Choosing N-representability conditions beyond P, Q and G: 11 electrons in 8 orbitals of the methylperoxyl radical with its C–O2–O3 angle at 180°

The methylperoxyl radical (CH₃O₂, SMILES CO[O], with its heavy atoms numbered from the left), with its C–O2–O3 angle set to 180°. Its heavy atoms lie in the xy plane. Bond lengths in Å: O2–O3 1.30; C–H6 1.10. We keep 11 electrons in 8 localized ROHF/6-31G* orbitals of the doublet, and freeze the other 14. Filled in the mean field: 1 = σ(O2–O3), 2 = σ(C–H6), 3 = πz(O2–O3), 4 = p(O3), 5 = p(O2). Half filled: 6 = πz*(O2–O3). Empty: 7 = σ*(O2–O3), 8 = σ*(C–H6).

H = Σ h_pq E_pq + ½ Σ (pq|rs)(E_pq E_rs − δ_qr E_ps), where E_pq = a_p†a_q + b_p†b_q, and a and b annihilate up and down electrons. Our bounds are for this finite model, defined by these rounded integrals, with h_pq = h_qp, (pq|rs) = (qp|rs) = (rs|pq) and all others zero. Repulsion integrals under 10 were replaced by their mean field. All energies are in millihartree.
h11 = −6265, h22 = −3572, h33 = −5431, h44 = −5015, h55 = −5444, h66 = −5019, h77 = −5343, h88 = −2705, h12 = 30, h14 = −1, h15 = −5, h17 = −209, h18 = 21, h23 = −28, h24 = −3, h25 = 32, h26 = −138, h27 = 25, h28 = −281, h36 = −86, h38 = 174, h45 = −125, h58 = −124, h68 = 129, h78 = 18
(11|11) = 763, (11|22) = 254, (11|33) = 604, (11|44) = 558, (11|55) = 609, (11|66) = 562, (11|77) = 738, (11|88) = 258, (22|22) = 704, (22|33) = 263, (22|44) = 174, (22|55) = 286, (22|66) = 201, (22|77) = 219, (22|88) = 637, (33|33) = 646, (33|44) = 423, (33|55) = 635, (33|66) = 490, (33|77) = 587, (33|88) = 268, (44|44) = 817, (44|55) = 359, (44|66) = 668, (44|77) = 651, (44|88) = 174, (55|55) = 787, (55|66) = 420, (55|77) = 576, (55|88) = 291, (66|66) = 688, (66|77) = 639, (66|88) = 201, (77|77) = 791, (77|88) = 223, (88|88) = 629
(13|13) = 44, (14|14) = 28, (15|15) = 34, (16|16) = 20, (17|17) = 210, (28|28) = 156, (35|35) = 31, (36|36) = 132, (37|37) = 29, (46|46) = 34, (47|47) = 35, (57|57) = 30, (67|67) = 36
(11|17) = 34, (11|18) = 10, (11|26) = 19, (11|28) = 38, (11|36) = 14, (11|38) = −30, (11|45) = 10, (11|58) = 22, (11|68) = −23, (22|12) = −14, (22|17) = 42, (22|18) = −16, (22|26) = −30, (22|27) = 13, (22|36) = 46, (22|38) = 17, (22|58) = −14, (22|68) = 17, (33|17) = 104, (33|26) = 15, (33|28) = 36, (33|36) = 97, (33|38) = −37, (33|58) = 22, (33|68) = −24, (44|12) = 10, (44|17) = −170, (44|23) = −10, (44|26) = 27, (44|27) = −13, (44|28) = 14, (44|36) = −146, (44|38) = −11, (44|58) = 11, (44|68) = −20, (55|17) = 171, (55|26) = 10, (55|28) = 43, (55|36) = 137, (55|38) = −37, (55|58) = 29, (55|68) = −21, (66|17) = −109, (66|26) = 27, (66|27) = −12, (66|28) = 19, (66|36) = −112, (66|38) = −16, (66|58) = 13, (66|68) = −23, (77|17) = −30, (77|18) = 11, (77|26) = 23, (77|27) = −12, (77|28) = 26, (77|36) = −31, (77|38) = −30, (77|58) = 22, (77|68) = −26, (88|12) = −11, (88|17) = 45, (88|18) = −12, (88|26) = −27, (88|27) = 11, (88|36) = 48, (88|38) = 17, (88|58) = −14, (88|68) = 18
(13|37) = 18, (13|67) = 29, (14|15) = 12, (14|47) = −29, (15|57) = 29, (16|37) = 17, (16|67) = −18, (17|28) = 12, (17|36) = 132, (17|38) = −14, (28|36) = 11, (28|68) = −12, (34|46) = −16, (35|56) = 15, (36|38) = −12

How cheaply can we bound the energy E of the lowest doublet to within 2? The variational 2-RDM (two-electron reduced density matrix) lower bound, or bootstrap, is a semidefinite program. Its unknowns are the one- and two-body moments (expectation values), and it minimizes ⟨H⟩ under conditions that the true state meets. The moments that it finds, the minimizer, need not be those of any state. They can be taken real, and averaged over spin rotations. For an open shell, averaging over rotations makes the program smaller but the bound weaker. We start with the sum rules ⟨N⟩ = 11, ⟨E_pq N⟩ = 11⟨E_pq⟩ and ⟨S²⟩ = ¾, and with ⟨O†O⟩ ≥ 0 for every O that removes two electrons (the P condition), adds two (Q) or moves one (G). At each step we try further conditions, going on to larger ones, up to a limit, if none gains much. We shortlist them by their results, and from that list keep the cheapest that meets the target, or else the cheapest that gains at least nine tenths as much as the best.

For orbital 1, say, α1 = a1†a1, β1 = b1†b1, α1′ = 1 − α1, n1 = E11, m1 = 2 − n1, q1 = n1 − 1, S1 is its spin, and s1 and d1 project on single and double occupation. A configuration lists the number of electrons in each orbital. The upper bound comes from a truncated configuration-interaction (CI) trial state, here CI in the configurations 22222100, 12122210, 20222102, 02222120, 22122200, 22202120, 12222110, 22022120, 22220120, 02122220, 22102220 and 12122111, at −31929.72. Its main configurations, with their weights rounded down, are 22222100 96.3%, 12122210 1.2%, 02222120 0.78%, 20222102 0.74%, 22122200 0.59%, 22202120 0.07%. We build several such states with the help of full CI, which is affordable here, and pick one with a small error. Full CI also guides the search, by showing how much is left to gain. Numbers are computed in floating point unless they are called proved. Proved bounds are rounded outwards. Unproved energies and gains can be off by 1 in their last digit, as we round them so that they add up. Working uses the printed numbers, an expectation value given without working uses the unrounded moments, and a 0 may be a small number rounded.

Step 1. P, Q and G give −31936.65, which leaves a gap of 6.93. We show a few of the moments, rounded, in units of 10⁻⁴. We mostly pick ones that differ a lot from the trial state's, or that a test below depends on.
moment | meaning | trial state | minimizer
d7 | σ*(O2–O3) doubly occupied | 95 | 150
m4 | holes in p(O3) | 17 | 316
s6 | πz*(O2–O3) singly occupied | 9813 | 9420
m2n8 | holes in σ(C–H6) times electrons in σ*(C–H6) | 299 | 338
n7n8 | electrons in σ*(O2–O3) times electrons in σ*(C–H6) | 1 | 152
S3·S7 | spin correlation of πz(O2–O3) and σ*(O2–O3) | 16 | 30
E71 | an electron from σ(O2–O3) to σ*(O2–O3) | 145 | 170
Against the trial state, the minimizer changes the terms of H that move no electrons by +14.5. Among the others, it saves most on moving an electron from σ(O2–O3) to σ*(O2–O3) (−4.2), then an electron from p(O3) to p(O2) (−3.7), then two electrons from σ(O2–O3) and πz(O2–O3) to πz*(O2–O3) and σ*(O2–O3) (−2.8).

To find the numbered tests, we scan thousands of simple inequalities at the minimizer, and pick a few that it breaks, favouring short ones with a large estimated gain.

(1) W = S1·S7 − S3·S7 vanishes unless σ*(O2–O3) has an unpaired electron. If only orbital 1 has one too, W ≥ −¾, and if only 3 has, W ≥ −¼. If both have, W is 0 in the quartet and ±½√3 in the doublets. So, rounding down, W ≥ −⅞ s7.
⟨⅞ s7 + S1·S7 − S3·S7⟩ = ⅞(99) + (−92) − 30 ≈ −35, which is impossible. The trial state gives 9.8. Mixing in 35/44.8 ≈ 78% of the trial state would repair it, so alone it can close at most that much of the gap.

(2) X = α2′ + β2′ + β7 − α8 − β8 takes integer values, so X(X − 1) ≥ 0.
⟨½X(X − 1)⟩ = ⟨α8 + β8 + α2′β2′ + α2′β7 + β2′β7 − α2′α8 − β2′α8 − α2′β8 − β2′β8 − β7α8 − β7β8 + α8β8⟩ = 92 + 92 + 83 + 10 + 12 − 85 − 84 − 84 − 85 − 37 − 38 + 90 = −34, which is impossible. The trial state gives 0.6.

Erdahl's T1 condition is ⟨O†O + OO†⟩ ≥ 0 for any sum O of products of three annihilators. The three-body terms cancel. T2 is like T1, but for products of a creator followed by two annihilators. T2′ extends T2 by letting each of its two squares add its own single annihilators, on any of the same orbitals, to O. Braces limit O to some orbitals. Three sets in braces give the orbitals for each of O's three factors. Doublet or quartet limits O to that spin. We can ask that a few orbitals have a positive reduced density matrix, with only the electron numbers and spins that the other orbitals can complete. Its higher moments are new unknowns, shared with any other condition on those orbitals.
A condition's cost is its number of Lagrange multipliers: one for an equation or inequality, and r(r + 1)/2 for each spin block with r rows, which makes 6304 for P, Q and G. Its least eigenvalue is that of its matrix at the current minimizer, in the moments' units, with a row for each distinct product of operators. Its gain is the rise in the bound when we add it and solve again. A density matrix has a row for each allowed state. Higher moments are chosen to make the least eigenvalue as large as possible, even where kept conditions share them.
To search for good orbitals for a type of condition, we estimate the gains of many choices, solve with up to three of the most promising, and list the best. Other candidates may just take the orbitals of a numbered test. In all we solve with 11 conditions, and list 8.
condition | cost | least eigenvalue | gain
(1) alone | 1 | – | 0.35
density matrix of {2,7,8} | 104 | −1.4 | 0.73
T1 on {2}{7,8}{1,2,3,6} | 126 | −22 | 0.69
(2) for every choice of orbitals | 168 | – | 0.61
quartet T1 on {1,2,3,6,7,8} | 210 | −23 | 0.43
doublet T2 on {1,2,7}†{1,7}{3,6} | 300 | −56 | 1.29
T2′ on {1,7}†{1,7}{3,6} | 336 | −56 | 1.56
T2 on {1,6,7} | 423 | −54 | 1.18
We keep T2′ on {1,7}†{1,7}{3,6}, and the gap falls to 5.37.

Step 2.
moment | meaning | trial state | minimizer
q6 | excess electrons in πz*(O2–O3) | 187 | 1237
s6 | πz*(O2–O3) singly occupied | 9813 | 8758
m1n8 | holes in σ(O2–O3) times electrons in σ*(C–H6) | 1 | 121
m2n8 | holes in σ(C–H6) times electrons in σ*(C–H6) | 299 | 341
E54 | an electron from p(O3) to p(O2) | 0 | 433

(3) This tests the spins and occupations of σ(O2–O3), σ(C–H6) and σ*(C–H6) with the T1 operators u = a1b2a8 and v = a1a2b8, writing (u,v) for ⟨u†v + vu†⟩.
(u,u) = ⟨α1β2α8 + α1′β2′α8′⟩ = ⟨α8 + α1′β2′ − α1′α8 − β2′α8⟩ = 92 + 11 − 32 − 85 = −14, which is already impossible
(v,v) = ⟨α1α2β8 + α1′α2′β8′⟩ = ⟨β8 + α1′α2′ − α1′β8 − α2′β8⟩ = 92 + 14 − 29 − 85 = −8, which is already impossible
(u,v) = ⟨−a2†b8†b2a8⟩ = −1
For O = 2u + v, (O,O) = 4(−14) + (−8) + 4(−1) = −68, which is impossible. The trial state gives 1.4.

(4) X = β1′ + α2′ + β2′ − α8 − β8 takes integer values, so X(X − 1) ≥ 0.
⟨½X(X − 1)⟩ = ⟨α8 + β8 + β1′α2′ + β1′β2′ − β1′α8 − β1′β8 + α2′β2′ − α2′α8 − β2′α8 − α2′β8 − β2′β8 + α8β8⟩ = 92 + 92 + 11 + 14 − 29 − 32 + 84 − 86 − 85 − 85 − 86 + 89 = −21, which is impossible. The trial state gives 0.6.

We solve with 14 conditions, and list 9.
condition | cost | least eigenvalue | gain
(4) alone | 1 | – | 0.23
T2 on {4,8} | 39 | −12 | 0.01
T1 on {2}{7,8}{1,3,8} | 81 | −21 | 0.55
density matrix of {1,2,8} | 104 | −1.1 | 0.33
(3) for every choice of orbitals | 168 | – | 0.31
quartet T2 on {1,3,6,7} | 300 | −13 | 0.43
doublet T2 on {3,6,7}†{8}{2,3,4,6} | 300 | −30 | 0.45
doublet T2 on {1,2,7}†{1,7}{3,6} | 300 | −4.1 | 0.03
T2′ on {1,2,4,7}†{2}{3,8} | 442 | −30 | 0.79
The last addition has cut the gain of doublet T2 on {1,2,7}†{1,7}{3,6} from 1.29 to 0.03. We keep T2′ on {1,2,4,7}†{2}{3,8}, and the gap falls to 4.58.

Step 3.
moment | meaning | trial state | minimizer
q6 | excess electrons in πz*(O2–O3) | 187 | 891
s6 | πz*(O2–O3) singly occupied | 9813 | 9104
S2·S5 | spin correlation of σ(C–H6) and p(O2) | 0 | 4
S2·S6 | spin correlation of σ(C–H6) and πz*(O2–O3) | 0 | 15
E54 | an electron from p(O3) to p(O2) | 0 | 296

(5) While σ(C–H6) holds one electron, the other orbitals have spin 0 or 1, to make ½ in all. Then S2·S = ½(S² + S2² − (S − S2)²) is ¾ or −¼. So S2·S ≤ ¾ s2.
⟨S2·S⟩ = ⟨¾ s2 + S1·S2 + S2·S3 + S2·S4 + S2·S5 + S2·S6 + S2·S7 + S2·S8⟩ = ¾(8) + 2 + 2 + 0 + 4 + 15 + 0 + (−1) = 28
⟨¾ s2 − S2·S⟩ = ¾(8) − 28 = −22, which is impossible. The trial state gives 0.

We solve with 18 conditions, and list 11.
condition | cost | least eigenvalue | gain
(5) alone | 1 | – | 0.02
(5) for every choice of orbitals | 8 | – | 0.02
density matrix of {1,4,7} | 104 | −0.86 | 0.24
T1 on {2}{7,8}{1,3,6,8} | 148 | −12 | 0.09
quartet T2 on {1,3,6,7} | 300 | −8.1 | 0.25
doublet T2 on {3,6,7}†{1,7}{1,3,7} | 300 | −10 | 0.12
density matrices of {1,3,7}, {1,4,7}, {1,6,7} and {2,6,7} | 416 | −2.6 | 0.51
T2′ on {1,3,6,7}†{8}{2,6} | 442 | −18 | 0.08
quartet T2 on {1,2,3,5,6,8}†{1,7,8}{2,7,8} | 666 | −14 | 0.09
density matrix of {1,3,6,7} | 847 | −0.72 | 0.95
T1 on {1,4,5,6,7} | 875 | −17 | 0.30
We keep the density matrix of {1,3,6,7}, and the gap falls to 3.63.

Step 4. The unit is now 10⁻⁵.
moment | meaning | trial state | minimizer
m4 | holes in p(O3) | 172 | 2369
s6 | πz*(O2–O3) singly occupied | 98134 | 95162
m2n8 | holes in σ(C–H6) times electrons in σ*(C–H6) | 2993 | 3406
m3n8 | holes in πz(O2–O3) times electrons in σ*(C–H6) | 11 | 1006
E54 | an electron from p(O3) to p(O2) | 0 | 1208
Against the trial state, the minimizer changes the terms of H that move no electrons by +10.9. Among the others, it saves most on moving an electron from p(O3) to p(O2) (−2.8), then an electron from σ(O2–O3) to σ*(O2–O3) (−1.9), then a pair from σ(C–H6) to σ*(C–H6) (−1.8).

(6) This tests the amplitude for moving an electron from πz(O2–O3) to πz*(O2–O3) with the T1 operators u = a2a3a8 and v = a2a6a8.
(u,u) = ⟨α2α3α8 + α2′α3′α8′⟩ = ⟨α8 + α2′α3′ − α2′α8 − α3′α8⟩ = 904 + 203 − 856 − 275 = −24, which is already impossible
(v,v) = ⟨α2α6α8 + α2′α6′α8′⟩ = ⟨α2′ − α2′α6 − α2′α8 + α6α8⟩ = 871 − 664 − 856 + 694 = 45
(u,v) = ⟨−a6†a3α2′ + a6†a3α8⟩ = −14 + (−35) = −49
For O = 2u + v, (O,O) = 4(−24) + 45 + 4(−49) = −247, which is impossible. The trial state gives 2.8.

We solve with 28 conditions, and list 12. From a long list like this one we also drop some at random, but never the best of all.
condition | cost | least eigenvalue | gain
T1 on {2}{8}{3,6} | 13 | −49 | 0.01
T1 on {2,3,6,8} | 220 | −74 | 0.10
quartet T2 on {1,3,7,8} | 300 | −97 | 0.03
density matrices of {1,3,7}, {1,4,7}, {1,6,7} and {2,6,7} | 416 | −14 | 0.03
density matrix of {2,6,7,8} | 847 | −8.1 | 0.42
T1 on {1,2,8}{2,7,8}{1,2,3,6} | 1126 | −137 | 0.24
T2′ on {2,3,6,7,8}†{2}{2,3,7,8} | 1155 | −140 | 0.07
T2′ on {2,6,7,8} | 2928 | −290 | 0.19
T2′ on {1,2,6,7}†{7,8}{1,2,3,8} | 3034 | −205 | 0.14
quartet T2 on {1,2,3,4,6,7,8} | 10878 | −208 | 0.38
all of T1 | 15792 | −173 | 0.57
T2 on {1,2,3,4,6,7,8}†{1,2,7,8}{1,2,3,7,8} | 16681 | −322 | 0.41
We keep all of T1, and the gap falls to 3.06.

Step 5. The unit is now 10⁻⁴.
moment | meaning | trial state | minimizer
m4 | holes in p(O3) | 17 | 156
q6 | excess electrons in πz*(O2–O3) | 187 | 372
s6 | πz*(O2–O3) singly occupied | 9813 | 9625
E54 | an electron from p(O3) to p(O2) | 0 | 79
E82² | a pair from σ(C–H6) to σ*(C–H6) | −1698 | −1806

We solve with 7 conditions, and list 5.
condition | cost | least eigenvalue | gain
density matrix of {2,6,7,8} | 847 | −0.62 | 0.21
T2′ on {1,6,7,8}†{2,3,6,8}{2,3,6,8} | 3226 | −13 | 0.10
T2 on {2,5,6,7,8} | 9150 | −24 | 0.06
T2 on {1,3,4,5,6,7} | 27531 | −5.7 | 0.23
T2′ on {1,2,3,4,5,6,7,8}†{1,2,7,8}{1,3,6,7,8} | 41308 | −40 | 0.54
We keep T2′ on {1,2,3,4,5,6,7,8}†{1,2,7,8}{1,3,6,7,8}, and the gap falls to 2.52.

Step 6.
moment | meaning | trial state | minimizer
m4 | holes in p(O3) | 17 | 179
q6 | excess electrons in πz*(O2–O3) | 187 | 409
s6 | πz*(O2–O3) singly occupied | 9813 | 9587
E54 | an electron from p(O3) to p(O2) | 0 | 94
E71 | an electron from σ(O2–O3) to σ*(O2–O3) | 145 | 170

condition | cost | least eigenvalue | gain
T2′ on {1,3,4,6,7}†{1,4,5,6,7}{1,4,5,6,7} | 10728 | −2.1 | 0.12
quartet T2 | 25200 | −2.1 | 0.07
T2 on {1,3,4,5,6,7} | 27531 | −4.5 | 0.16
doublet T2 on {1,3,4,5,6,7,8}†{1,3,4,7}{1,2,3,4,5,6} | 37401 | −3.7 | 0.20
We keep doublet T2 on {1,3,4,5,6,7,8}†{1,3,4,7}{1,2,3,4,5,6}, and the gap falls to 2.32.

Step 7.
moment | meaning | trial state | minimizer
m4 | holes in p(O3) | 17 | 127
s6 | πz*(O2–O3) singly occupied | 9813 | 9652
S3·S4 | spin correlation of πz(O2–O3) and p(O3) | 0 | 1
S4·S6 | spin correlation of p(O3) and πz*(O2–O3) | 0 | 5
E54 | an electron from p(O3) to p(O2) | 0 | 66
Against the trial state, the minimizer changes the terms of H that move no electrons by +6.96. Among the others, it saves most on moving an electron from p(O3) to p(O2) (−1.54), then a pair from σ(C–H6) to σ*(C–H6) (−1.53), then an electron from σ(O2–O3) to σ*(O2–O3) (−1.30).

(7) While p(O3) holds one electron, the other orbitals have spin 0 or 1, to make ½ in all. Then S4·S = ½(S² + S4² − (S − S4)²) is ¾ or −¼. So S4·S ≤ ¾ s4.
⟨S4·S⟩ = ⟨¾ s4 + S1·S4 + S2·S4 + S3·S4 + S4·S5 + S4·S6 + S4·S7 + S4·S8⟩ = ¾(100) + (−1) + 0 + 1 + (−2) + 5 + 1 + 0 = 79
⟨¾ s4 − S4·S⟩ = ¾(100) − 79 = −4, which is impossible. The trial state gives 0.

condition | cost | least eigenvalue | gain
(7) alone | 1 | – | 0.01
(7) for every choice of orbitals | 8 | – | 0.01
doublet T2 on {2,4,5,6,7,8}†{5,7,8}{2,4,5,7} | 7260 | −0.31 | 0.00
quartet T2 | 25200 | −1.2 | 0.02
T2 on {1,3,4,5,6,7} | 27531 | −1.2 | 0.03
T2′ on {1,2,3,4,5,6,7,8}†{5,7}{1,2,3,4,6,7,8} | 32488 | −3.6 | 0.10
We keep T2′ on {1,2,3,4,5,6,7,8}†{5,7}{1,2,3,4,6,7,8}, and the gap falls to 2.22.

In one more step we solve with 4 conditions, but the one that we would keep narrows the gap by only 3%. We stop without it.

These seven additions cost 128614, and fall short of the target. Leaving out each addition in turn would lose 0.00, 0.00, 0.08, 0.08, 0.28, 0.06 and 0.10. For comparison, P, Q and G would leave 5.05 with all of T1 at a cost of 15792, or 1.75 with all of T2′ at a cost of 164856.

For the member of the multiplet with Sz = S, which S₊ annihilates, instead of the average over rotations, P, Q and G alone would cost 18200 and leave an energy gap of 3.46.

For the conditions that we kept, the Lagrange multipliers write H as a constant plus terms with nonnegative expectation values (a sum-of-squares certificate, too long to print). Rounding them and the trial state, checking in exact arithmetic and rounding the result outwards proves −31931.94 ≤ E ≤ −31929.71.
Evaluating the certificate in the trial state shows where the remaining gap is, rounded so as to add up: 0.10 in P, 0.23 in Q, 0.69 in G, 0.06 in the density matrix of {1,3,6,7}, 0.23 in all of T1, 0.54 in T2′ on {1,2,3,4,5,6,7,8}†{1,2,7,8}{1,3,6,7,8}, 0.18 in doublet T2 on {1,3,4,5,6,7,8}†{1,3,4,7}{1,2,3,4,5,6} and 0.19 in T2′ on {1,2,3,4,5,6,7,8}†{5,7}{1,2,3,4,6,7,8}. The other conditions have under 0.01 each. Full CI gives −31931.27, so 1.55 of the gap is the trial state's own error.